Error bounds on the occupation of 6π in PSe⁺

PSe⁺ has a bond of 1.96 Å, with z pointing from P to Se. Ĥ is the Coulomb Hamiltonian of 10 electrons (38 more are frozen) in 8 orbitals: 10σ² 11σ² 12σ² 5π⁴ of Hartree–Fock (RHF) in cc-pVTZ, and the 3 virtual combinations closest to the STO-3G space. Its rounded integrals define a finite-basis problem, not the continuum one. Energies are in mEh, with totals counted from E(RHF) = −2740.349 Eh. The Fock levels are 10σ −1248 (64% on Se), 11σ −936 (56% on P), 12σ −705 (54% on P), 5π −662 (66% on Se), 6π −199 (66% on P) and 13σ 104 (55% on P). Percentages are uncertified weights of orbitals on atoms and, below, of vectors in excitations i → a of the RHF determinant (only the largest are listed).

ψ is the lowest of 328 ¹A₁ states (in C₂v), and A is the occupation of 6π, the number of electrons in that shell. Operators are projected on these states. Enclose ⟨A⟩ in ψ from the means E, a and standard deviations σ, Δ of Ĥ, A in trial states φ: configuration interaction truncated by excitation rank. A sharp floor under the second level may be used. Bounds are rounded outwards. Widths are taken from the printed bounds; other table entries, intermediate steps and diagnostics use unrounded values.

As an exception, ratios quoted in the text come from the printed numbers. Bounds on sin θ are rounded up, and the worst-case cos θ down.

The one-electron matrix of A has the rounded eigenvalues 0 (×6), 1 (×2). Filling the unrounded ones from either end with 5 pairs gives A₋ = 0 ≤ A ≤ A₊ = 4. The determinant is an eigenstate of A, with Δ = 0, and its σ² = 314² is 36% 5π² → 6π², 28% 12σ 5π → 6π 13σ and 8.7% 10σ 5π → 6π 13σ. The second ¹A₁ level (92% 5π → 6π), rounded down, is β = 108. A verified Cholesky factorization of Ĥ − β plus a rank-one term proves that only ψ lies below it (this step needs the whole matrix, and is not timed below).

Write ψ = φ cos θ + χ sin θ, with χ ⊥ φ. Any admixture of levels above β adds to the spread of φ's energy, so (Temple, Eckart) tan θ ≤ σ/(β − E), which for CISD is 125.5/(108 + 82.5): at worst, sin θ = 0.550 and cos θ = 0.8351. If B ⪰ 0 has mean b in φ, Cauchy–Schwarz gives ⟨B⟩ ≥ ⟨ψ|B|φ⟩²/b ≥ (b cos θ − Δ sin θ)²/b for a positive bracket (Weinhold). Here a = 0.127 and Δ = 0.4672. For B = A the bracket is 0.127×0.8351 − 0.4672×0.550 = −0.151, which adds nothing to A₋. For B = 4 − A the bracket is 3.873×0.8351 − 0.4672×0.550 = 2.977, so ⟨A⟩ ≤ 4 − 2.977²/3.873 ≈ 1.72.

The same steps for each trial state, with the milliseconds taken to find it, give:
φ | dimension | ms | E | σ | a | Δ | sin θ ≤ | lower | upper
RHF | 1 | <0.1 | 0.0 | 314 | 0.000 | 0 | 0.946 | A₋ | 3.58
CISD | 44 | 0.3 | −82.5 | 125 | 0.127 | 0.467 | 0.550 | A₋ | 1.72
CISDT | 127 | 0.6 | −85.7 | 96.6 | 0.142 | 0.500 | 0.447 | A₋ | 1.30
CISDTQ | 251 | 2 | −90.7 | 37.4 | 0.165 | 0.543 | 0.186 | 0.02 | 0.50
CISDTQ5 | 309 | 3 | −91.3 | 10.0 | 0.169 | 0.553 | 0.0503 | 0.11 | 0.24

The width at CISDTQ5 is 77% of 0.169, the distance from RHF's 0 to the uncertified true 0.169.

Diagonalization (uncertified) gives E₀ = −91.30 and ⟨A⟩ = 0.1693, and locates the slack. For some of the trial states, the table compares the bound on sin θ that an exact E₀ would allow with the true value, and then shows what the error χ is made of and how much it changes ⟨A⟩:
φ | E − E₀ | Eckart's √((E − E₀)/(β − E₀)) | true sin θ | χ | cosine of χ and (A − a)φ | linear term, sin 2θ ⟨χ, Aφ⟩ | ⟨A⟩ − a
CISD | 8.8 | 0.21 | 0.080 | 52% quadruples | 0.34 | 0.025 | 0.042
CISDT | 5.6 | 0.17 | 0.065 | 79% quadruples | 0.24 | 0.016 | 0.028
CISDTQ | 0.61 | 0.056 | 0.018 | 83% 5-fold excitations | 0.18 | 0.0036 | 0.0047
CISDTQ5 | 0.039 | 0.015 | 0.0041 | 96% 6-fold excitations | 0.048 | 0.00022 | 0.00028

At CISDT, the bound on sin θ is 6.9 times the truth: it allows for an error only 199 above E₀, while the root-mean-square excitation is 1490. For CISDT, (A − a)φ is 86% doubles and χ mainly quadruples, and taking the two as parallel overstates the linear term 4.2-fold.

With CISDTQ5's sin θ ≤ 0.0503, other observables are bounded too:
observable | range | RHF | a | Δ | lower | upper
dipole moment μ_z, Σqz over all charges q, about the centre of nuclear charge (in D) | [−28.5, 35.8] | −2.5 | −1.9 | 7.28 | −2.7 | −1.0
kinetic energy, ½Σp² over the 10 active electrons (in Eh) | [20.27, 28.2] | 21.91 | 22.05 | 0.762 | 21.97 | 22.15

Varying P–Se, with new orbitals, CISDTQ5 gives:
P–Se | β − E | σ | sin θ ≤ | range | a | Δ | lower | upper
1.70 Å | 276 | 7.01 | 0.0255 | [0, 4] | 0.110 | 0.451 | 0.088 | 0.136
1.96 Å | 199 | 10.0 | 0.0503 | [0, 4] | 0.17 | 0.553 | 0.11 | 0.24
2.30 Å | 131 | 14.0 | 0.107 | [0, 4] | 0.29 | 0.703 | 0.15 | 0.48
2.60 Å | 92 | 18.0 | 0.192 | [0, 4] | 0.45 | 0.817 | 0.18 | 0.89
3.10 Å | 43 | 13.2 | 0.294 | [0, 4] | 0.92 | 0.728 | 0.48 | 1.58